Heisenberg chain of four spins with a mode that stretches one bond and shortens another

With Pauli matrices X, Y, Z, and no cut-off on the quanta, whose energy is the unit,
H = h + a†a + gV(a + a†), g = 0.5,
h = 0.25(X₁ + X₂ + X₃ + X₄) + 0.25(X₁X₂ + Y₁Y₂ + Z₁Z₂ + X₂X₃ + Y₂Y₃ + Z₂Z₃ + X₃X₄ + Y₃Y₄ + Z₃Z₄),
V = −X₁X₂ − Y₁Y₂ − Z₁Z₂ + X₂X₃ + Y₂Y₃ + Z₂Z₃.
Enclose the lowest energy E.

Bounds, which may include a small safety margin, are rounded outwards (lower ones down, upper ones up). Gaps come from the printed numbers.

h has the lowest level −1.616. With |A|² = A†A, dropping |a + gV|² leaves h − 0.25V² ≥ −4.617, where
V² = 6 − 2(X₁X₂ + Y₁Y₂ + Z₁Z₂ + X₁X₃ + Y₁Y₃ + Z₁Z₃ + X₂X₃ + Y₂Y₃ + Z₂Z₃).
The bound ignores the commutators
C = [h, V] = −i(X₁Y₂Z₃ − X₁Z₂Y₃ − Y₁X₂Z₃ + Y₁Z₂X₃ + Z₁X₂Y₃ − Z₁Y₂X₃) + 0.5i(X₂Y₃Z₄ − X₂Z₃Y₄ − Y₂X₃Z₄ + Y₂Z₃X₄ + Z₂X₃Y₄ − Z₂Y₃X₄),
D = [V, C] = −4(X₁X₂ + Y₁Y₂ + Z₁Z₂ + X₂X₃ + Y₂Y₃ + Z₂Z₃) + 8(X₁X₃ + Y₁Y₃ + Z₁Z₃) + 2(X₂X₄ + Y₂Y₄ + Z₂Z₄ − X₃X₄ − Y₃Y₄ − Z₃Z₄) − X₁Y₂X₃Y₄ + X₁Y₂Y₃X₄ − X₁Z₂X₃Z₄ + X₁Z₂Z₃X₄ + Y₁X₂X₃Y₄ − Y₁X₂Y₃X₄ − Y₁Z₂Y₃Z₄ + Y₁Z₂Z₃Y₄ + Z₁X₂X₃Z₄ − Z₁X₂Z₃X₄ + Z₁Y₂Y₃Z₄ − Z₁Y₂Z₃Y₄,
C†C = 7.5 − 2(X₁X₂ + Y₁Y₂ + Z₁Z₂ + X₁X₃ + Y₁Y₃ + Z₁Z₃ + X₁X₄ + Y₁Y₄ + Z₁Z₄) − 2.5(X₂X₃ + Y₂Y₃ + Z₂Z₃) − 0.5(X₂X₄ + Y₂Y₄ + Z₂Z₄ + X₃X₄ + Y₃Y₄ + Z₃Z₄) + 2(X₁X₂X₃X₄ + Y₁Y₂Y₃Y₄ + Z₁Z₂Z₃Z₄) + X₁X₂Y₃Y₄ + X₁X₂Z₃Z₄ + X₁Y₂X₃Y₄ + X₁Z₂X₃Z₄ + Y₁X₂Y₃X₄ + Y₁Y₂X₃X₄ + Y₁Y₂Z₃Z₄ + Y₁Z₂Y₃Z₄ + Z₁X₂Z₃X₄ + Z₁Y₂Z₃Y₄ + Z₁Z₂X₃X₄ + Z₁Z₂Y₃Y₄.

Eigenstates have ⟨[H, Va]⟩ = ⟨(C − V)a − gV²⟩ = 0. Adding cg times this and its adjoint turns the square into |a + g(1 − c)V − gcC|², and leaves h − g²[(1 + c²)V² − c(1 − c)D + c²C†C]. Its lowest level, a lower bound on E for any c, is at least −4.412 at c = 0.03, −4.315 at 0.05, −4.285 at 0.1, −4.558 at 0.15 and −4.955 at 0.2 (near the best of eleven values tried, 10 ms in all). For c = 0.1 the operator is
h − 0.2525V² + 0.0225D − 0.0025C†C = −1.53375 + 0.25(X₁ + X₂ + X₃ + X₄) + 0.67(X₁X₂ + Y₁Y₂ + Z₁Z₂) + 0.69(X₁X₃ + Y₁Y₃ + Z₁Z₃) + 0.005(X₁X₄ + Y₁Y₄ + Z₁Z₄) + 0.67125(X₂X₃ + Y₂Y₃ + Z₂Z₃) + 0.04625(X₂X₄ + Y₂Y₄ + Z₂Z₄) + 0.20625(X₃X₄ + Y₃Y₄ + Z₃Z₄) − 0.005(X₁X₂X₃X₄ + Y₁Y₂Y₃Y₄ + Z₁Z₂Z₃Z₄) − 0.0025(X₁X₂Y₃Y₄ + X₁X₂Z₃Z₄ + Y₁Y₂X₃X₄ + Y₁Y₂Z₃Z₄ + Z₁Z₂X₃X₄ + Z₁Z₂Y₃Y₄) − 0.025(X₁Y₂X₃Y₄ + X₁Z₂X₃Z₄ + Y₁X₂Y₃X₄ + Y₁Z₂Y₃Z₄ + Z₁X₂Z₃X₄ + Z₁Y₂Z₃Y₄) + 0.0225(X₁Y₂Y₃X₄ + X₁Z₂Z₃X₄ + Y₁X₂X₃Y₄ + Y₁Z₂Z₃Y₄ + Z₁X₂X₃Z₄ + Z₁Y₂Y₃Z₄).

The adiabatic bound works with the coordinate q = (a + a†)/2 instead. The zero-point energy of an oscillator of frequency κ gives a†a ≥ (1 − κ²)q² − (1 − κ)/2, and what is left can be minimized at each q. The lowest level of h + qV is concave in q, so it lies above its chords, and its slope is at most 3.5 in size. At q = −2, −1.75, …, 2 it is at least −8.15, −7.289, −6.429, −5.572, −4.719, −3.873, −3.042, −2.251, −1.617, −2.117, −2.917, −3.751, −4.598, −5.451, −6.308, −7.168, −8.029. With κ = 0.1 the worst piece is −1.269 + 3.44q + 0.99q² − 0.45, at q ≈ −1.737, so E ≥ −4.708. A finer and wider grid gives −4.707 at κ = 0.1, and a coherent state at q = −1.75 gives E ≤ −4.225.

Ritz gives −2.644 with 1 quantum, −3.276 with 2, −3.918 with 4, −4.216 with 8 and −4.2304758 with 16. From below, E ≥ x if every 16×16 pivot Fₙ = h + n − x − (n + 1)g²VFₙ₊₁⁻¹V is positive, where a completed square shows Fₙ ≥ n/2 for large n. With that and Ritz at 34 quanta, E is in [−4.2304762, −4.2304761] (60 ms). Relative to the shift from h's level (≈ 2.61) the gaps are 15% (square), 2.1% (commutator) and 18% (adiabatic).

uncertified means | h | V² | D | C†C
lowest level at c = 0 | −1.62 | 12.00 | 31.18 | 27.00
at c = 0.1 | −1.08 | 12.00 | −4.94 | 27.00
Ritz state, with ⟨a†a⟩ ≈ 2.9 | −1.27 | 12.00 | 4.56 | 27.00

As g varies, with the lower bounds on the left:
g | square | commutator (c) | adiabatic (κ) | E | coherent state
0.125 | −1.804 | −1.752 (0.2) | −1.930 (0.65) | [−1.721, −1.720] | −1.681
0.25 | −2.367 | −2.181 (0.2) | −2.492 (0.3) | [−2.117, −2.116] | −2.077
0.375 | −3.304 | −3.007 (0.15) | −3.407 (0.15) | [−2.956, −2.955] | −2.943
0.5 | −4.617 | −4.285 (0.1) | −4.707 (0.1) | [−4.231, −4.230] | −4.225
0.75 | −8.367 | −7.982 (0.03) | −8.446 (0.05) | [−7.954, −7.953] | −7.953
1 | −13.617 | −13.201 (0.02) | −13.695 (0) | [−13.195, −13.194] | −13.193